Local energies of the spin-1 XX chain with single-ion anisotropy and a field along z

Each site n ∈ ℤ has a spin Sₙ of length 1 (ħ = 1), and

H = Σₙ [SˣₙSˣₙ₊₁ + SʸₙSʸₙ₊₁ + 2 (Sᶻₙ)² − Sᶻₙ].

Bound the ground-state energy per site, e, by Barta's inequality with Jastrow functions.

Bounds are rounded outwards (lower ones down, upper ones and ⟨H⟩ up), but values after ≈ are rounded to the nearest. Gaps come from the printed bounds.

Turning S₁, S₃, … by π about z leaves no positive off-diagonal element. The ground state is then nonnegative, so for any ψ > 0, e is an average of the local energy Hψ/ψ per site over configurations, and at least its minimum. For spins of length s and z component m, put ψ = φ Π √binomial(2s, s + m). A step from m to m ± 1 then contributes s ∓ m in place of a square root. In patterns, +, 0 and − are m = 1, 0 and −1.

For φ = 1 the local energy is 1 on the repeated pattern +, −1 on 0, 3 on −, −0.5 on +0, −2/3 on +00 and −0.75 on +000, and a search of all patterns finds nothing lower than −1.

For φ = Πₙ u^((Sᶻₙ)²), lowering Sᶻₙ and raising Sᶻₙ₊₁ multiplies φ by u^(−2Sᶻₙ + 2Sᶻₙ₊₁ + 2) (with the values before the move).

pattern | local energy | at u = 6/7
+ | 1 | 1.0000
0 | −u² | −0.7347
− | 3 | 3.0000
+0 | −0.5 | −0.5000
+− | 2 − 2u⁻² | −0.7222
+000 | −0.25 − 0.5u² | −0.6173

Each piece of the local energy depends on at most two consecutive spins, so a configuration is a path through overlapping words, and the lowest is a cycle. The table shows a few, including the lowest from a search of them all, the pattern 0, so e ≥ −36/49 ≈ −0.7347. In units of 1/882, the pieces that depend on a word's last spin and on none later add up to 882 on ++, −882 on +0, 245 on +−, 0 on 0+, −648 on 00, 1764 on 0−, −1519 on −+, −882 on −0, 2646 on −−. With V equal to −234 on +, 0 on 0, −1105 on −, adding V(word without its first spin) − V(word without its last) brings each to −648 or more.

For φ = Πₙ u^((Sᶻₙ)²) v^(SᶻₙSᶻₙ₊₁), lowering Sᶻₙ and raising Sᶻₙ₊₁ multiplies φ by u^(−2Sᶻₙ + 2Sᶻₙ₊₁ + 2) v^(−Sᶻₙ₋₁ + Sᶻₙ − Sᶻₙ₊₁ + Sᶻₙ₊₂ − 1).

pattern | local energy | at u = 12/17, v = 21/25
+ | 1 | 1.0000
0 | −u²v⁻¹ | −0.5932
− | 3 | 3.0000
+0 | 0.5 − v | −0.3400
++− | 5/3 − (4/3)u⁻²v | −0.5811
+000+− | 5/6 − (2/3)u⁻²v² − (1/3)v − (1/6)(u²v⁻² + u²) | −0.5915

With words of four spins, the search finds no cycle below the pattern 0, so e ≥ −1200/2023 ≈ −0.5932.

A matrix-product state of bond dimension 32 gives e ≤ −0.486. Each row below optimizes one factor for every product of z components of its type, but for the conserved total, whose factor affects only ⟨H⟩ and is tuned for that. The factors printed above were simplified, so a row of the same type can do better. A gap is the distance to −0.486 as a fraction of that bound's depth below the infinite-temperature energy of 4/3.

products | factors | e ≥ | gap | some lowest patterns | ⟨H⟩ in ψ | time without ⟨H⟩
one site | 1 | −0.733 | 14% | 0, +− | −0.239 | 0.01 s
pairs, distance ≤ 1 | 2 | −0.591 | 5.8% | 0, ++−, +000+− | −0.374 | 0.01 s
pairs, distance ≤ 2 | 3 | −0.566 | 4.4% | 0, ++−−, +0+− | −0.409 | 0.02 s
pairs, distance ≤ 3 | 4 | −0.555 | 3.8% | 0, +++−−, +00+− | −0.424 | 0.04 s
pairs, distance ≤ 4 | 5 | −0.547 | 3.4% | 0, +++−0−, ++0+−− | not computed | 0.4 s
degree ≤ 4, distance ≤ 2 | 13 | −0.531 | 2.5% | ++0−, ++−0, +0+− | −0.426 | 0.3 s
degree ≤ 4, distance ≤ 3 | 26 | −0.522 | 2.0% | +++−−, ++00−, ++0−0 | −0.439 | 1 s

So local energies and that state give −0.522 ≤ e ≤ −0.486. The lower bound comes from the optimized factors of the row “degree ≤ 4, distance ≤ 3”, by a separate certificate that is not printed. For comparison, locally translation-invariant density matrices on five spins give e ≥ −0.522 (0.3 s).